A trapped particle with a non-parabolic dispersion

(a) A particle in two dimensions has the energy K + r², with ħ = 1 and K = 2p⁶ + 4p⁴, where p is the size of its momentum. Enclose its lowest level with angular momentum ℓ = 1, written E₀.
(b) As in (a), with K = 9p⁶ + 4p⁴.

Bounds are rounded outwards (lower ones down, upper ones up). Gaps and percentages come from the rounded numbers as printed.

(a) In momentum space the trap acts as the kinetic energy and K as the potential. Renaming p as r gives H = −∇² + V. Here V = 2r⁶ + 4r⁴. Writing ψ = re^(iθ)f(r) makes f a radial function in 4 dimensions, with ∇²f = f″ + 3f′/r and weight r³.

For real W(r), integrating ‖f′ + Wf‖² by parts gives H = A†A + U, with A = d/dr + W and U = V + div W − W², where div W = W′ + 3W/r (it is enough to treat f that vanish near r = 0). As A†A ≥ 0, E₀ ≥ inf U, and a number lies under U if the difference can be written with no negative term.

With W = ar, U = 2r⁶ + 4r⁴ − a²r² + 4a, and inf U is largest near a = 2.90. For W = 3r,
  div W = 12 and W² = 9r²
  U = 2r⁶ + 4r⁴ − 9r² + 12
  U − 25/3 = 2r⁶ + 4r⁴ − 9r² + 11/3 = 2r²(r² − 3/4)² + 7(r² − 81/112)² + 29/5376 ≥ 0
so E₀ ≥ 25/3 > 8.333.

With W = br³ + ar, U = (2 − b²)r⁶ + (4 − 2ab)r⁴ + (6b − a²)r² + 4a, and inf U is largest near a = 2.45 and b = 1.10. For W = 11r³/10 + 49r/20,
  div W = 33r²/5 + 49/5 and W² = 121r⁶/100 + 539r⁴/100 + 2401r²/400
  U = 79r⁶/100 − 139r⁴/100 + 239r²/400 + 49/5
  U − 489/50 = 79r⁶/100 − 139r⁴/100 + 239r²/400 + 1/50 = (r² − 9/10)²(79r²/100 + 2/81) + 74r⁴/10125 + 23r²/11250 ≥ 0
so E₀ ≥ 489/50 = 9.78.

Upper bound. The mean energy of any trial state is at least E₀. The state f = e^(−ar²/2) has ⟨rⁿ⁺²⟩/⟨rⁿ⟩ = (n + 4)/(2a), and kinetic energy 2a. So ⟨H⟩ = 2a + 48/a³ + 24/a², which has a minimum near a = 3.54, and a = 7/2 gives E₀ ≤ 7 + 384/343 + 96/49 = 3457/343 < 10.079.

A more flexible state does better. Take f = (1 + 2r²)φ with φ = e^(−5r²/2), so that f′/φ = −10r³ − r. Averaging over the normalized φ², ⟨rⁿ⁺²⟩/⟨rⁿ⟩ = (n + 4)/10, so ⟨r²⟩ = 2/5, ⟨r⁴⟩ = 6/25, ⟨r⁶⟩ = 24/125, ⟨r⁸⟩ = 24/125 and ⟨r¹⁰⟩ = 144/625. Then
  norm = ⟨4r⁴ + 4r² + 1⟩ = 24/25 + 8/5 + 1 = 89/25
  kinetic = ⟨100r⁶ + 20r⁴ + r²⟩ = 96/5 + 24/5 + 2/5 = 122/5
  potential = ⟨8r¹⁰ + 24r⁸ + 18r⁶ + 4r⁴⟩ = 1152/625 + 576/125 + 432/125 + 24/25 = 6792/625
and E₀ ≤ (122/5 + 6792/625)/(89/25) = 22042/2225 < 9.907.

So 9.780 ≤ E₀ ≤ 9.907, a gap of 1.3% of the height above the bottom of the well. Numerically (uncertified) E₀ ≈ 9.8752. On the same scale the lower bounds 8.333 and 9.780 miss it by 16% and 0.96%, and the upper bounds 10.079 and 9.907 by 2.1% and 0.32%.

(b) Here V = 9r⁶ + 4r⁴.

With W = ar, U = 9r⁶ + 4r⁴ − a²r² + 4a, and inf U is largest near a = 3.58. For W = 4r,
  div W = 16 and W² = 16r²
  U = 9r⁶ + 4r⁴ − 16r² + 16
  U − 39/4 = 9r⁶ + 4r⁴ − 16r² + 25/4 = 9r²(r² − 2/3)² + 16(r² − 5/8)² ≥ 0
so E₀ ≥ 39/4 = 9.75.

With W = br³ + ar, U = (9 − b²)r⁶ + (4 − 2ab)r⁴ + (6b − a²)r² + 4a, and inf U is largest near a = 2.98 and b = 1.91. For W = 19r³/10 + 3r,
  div W = 57r²/5 + 12 and W² = 361r⁶/100 + 57r⁴/5 + 9r²
  U = 539r⁶/100 − 37r⁴/5 + 12r²/5 + 12
  U − 95/8 = 539r⁶/100 − 37r⁴/5 + 12r²/5 + 1/8 = (539/100)r²(r² − 7/10)² + (73/500)(r² − 5/6)² + 67r²/30000 + 17/720 ≥ 0
so E₀ ≥ 95/8 > 11.87.

Upper bound. The state f = e^(−ar²/2) has ⟨rⁿ⁺²⟩/⟨rⁿ⟩ = (n + 4)/(2a), and kinetic energy 2a. So ⟨H⟩ = 2a + 216/a³ + 24/a², which has a minimum near a = 4.56, and a = 5 gives E₀ ≤ 10 + 216/125 + 24/25 = 1586/125 < 12.69.

A more flexible state does better. Take f = (1 + 8r²/3)φ with φ = e^(−10r²/3), so that f′/φ = −160r³/9 − 4r/3. Averaging over the normalized φ², ⟨rⁿ⁺²⟩/⟨rⁿ⟩ = 3(n + 4)/40, so ⟨r²⟩ = 3/10, ⟨r⁴⟩ = 27/200, ⟨r⁶⟩ = 81/1000, ⟨r⁸⟩ = 243/4000 and ⟨r¹⁰⟩ = 2187/40000. Then
  norm = ⟨64r⁴/9 + 16r²/3 + 1⟩ = 24/25 + 8/5 + 1 = 89/25
  kinetic = ⟨25600r⁶/81 + 1280r⁴/27 + 16r²/9⟩ = 128/5 + 32/5 + 8/15 = 488/15
  potential = ⟨64r¹⁰ + 688r⁸/9 + 91r⁶/3 + 4r⁴⟩ = 2187/625 + 1161/250 + 2457/1000 + 27/50 = 55701/5000
and E₀ ≤ (488/15 + 55701/5000)/(89/25) < 12.27.

So 11.87 ≤ E₀ ≤ 12.27, a gap of 3.3% of the height above the bottom of the well. Numerically (uncertified) E₀ ≈ 12.204. On the same scale the lower bounds 9.75 and 11.87 miss it by 20% and 2.7%, and the upper bounds 12.69 and 12.27 by 4.0% and 0.54%.